Gap of an Ising-like XXZ ferromagnet on the stack of kagome layers

Spins ½ sit on the stack of kagome layers (each site has 4 in-plane bonds and 2 interlayer bonds). H sums a term h over the bonds: P + 3Q on in-plane bonds and 2P + 6Q on interlayer bonds, where P projects on |↑↑⟩ − |↓↓⟩ and Q on the singlet. Bound the least nonzero level Δ in the limit of large tori.

All bounds are rounded outwards (lower ones down, upper ones up). The percentage width comes from the printed bounds.

In Pauli matrices, h = 1 − XX′ − (1/2)YY′ − (1/2)ZZ′ on in-plane bonds and h = 2 − 2XX′ − YY′ − ZZ′ on interlayer bonds. The two uniform products of |↑⟩ ± |↓⟩ have zero energy, and overlap by 0 per site.

Upper bounds. Call one ground state's spin 0 and the orthogonal spin 1. Then h on in-plane bonds gives 01 the energy 2, with amplitude −1 for 01 ↔ 10; h on interlayer bonds gives 01 the energy 4, with amplitude −2 for 01 ↔ 10. Waves of a few flips become orthogonal to both ground states on large tori. One flip spread evenly over all sites costs 4 × 1 + 2 × 2 = 8.

Lower bounds come from H² ≥ γH. In H², products of disjoint bonds are ≥ 0, and adjacent ones obey {h,h′} ≥ −c(h + h′), with c set by the worse parity sector of three spins:
in-plane then in-plane, on ↑↑↑, ↓↓↑, ↓↑↓, ↑↓↓: h + h′ = [[2,−1,0,−1], [−1,4,−3,0], [0,−3,6,−3], [−1,0,−3,4]]/2, {h,h′} = [[1,−2,3,−2], [−2,3,−6,5], [3,−6,9,−6], [−2,5,−6,3]]/2, c = 1/2
in-plane then interlayer, on ↑↑↑, ↓↓↑, ↓↑↓, ↑↓↓: h + h′ = [[3,−1,0,−2], [−1,7,−6,0], [0,−6,9,−3], [−2,0,−3,5]]/2, {h,h′} = [[1,−2,3,−2], [−2,3,−6,5], [3,−6,9,−6], [−2,5,−6,3]], c = −1 + √3 ≤ 0.733
interlayer then interlayer, on ↑↑↑, ↓↓↑, ↓↑↓, ↑↓↓: h + h′ = [[2,−1,0,−1], [−1,4,−3,0], [0,−3,6,−3], [−1,0,−3,4]], {h,h′} = [[2,−4,6,−4], [−4,6,−12,10], [6,−12,18,−12], [−4,10,−12,6]], c = 1
Also h ≤ h² ≤ 3h on in-plane bonds and 2h ≤ h² ≤ 6h on interlayer bonds. So the weakest bonds, the interlayer ones, are left with γ = 2 − 8 × 0.733 − 2 × 1 ≈ −5.9, which proves nothing.

Knabe's argument squares the star of bonds at each site, which counts each adjacent pair once and each h² twice. The star of 6 has gap ≥ 1.635. Then the weakest bonds, the interlayer ones, are left with γ = 1.635 + 1.635 − 6 ≈ −2.7, which proves nothing.
The triangles of bonds have gap 2. Square each instead, correct the count of h², and pay c for the adjacent pairs left over. Then the weakest bonds, the interlayer ones, are left with γ = 2 − 8 × 0.733 − 2 × 1 ≈ −5.9, which proves nothing.

A semidefinite program instead splits H² − γH, sharing out its nearby products and each P and Q among clusters so that every cluster's operator is ≥ 0:
clusters added | shapes so far | unknown weights | Δ ≥ | seconds
three connected sites | 4 | 10 | fails (≈ −1.3) | 0.02
a site with its neighbours and all their mutual bonds | 5 | 24 | 2.90 | 0.2
loops of 3, 4 and 6 sites | 7 | 36 | 6.67 | 0.3
all connected sets of 4 | 19 | 122 | 7.41 | 0.6
all connected sets of 5 | 64 | 701 | 7.99993 | 2

So 7.99993 ≤ Δ ≤ 8, a width of under 0.001% of the upper bound.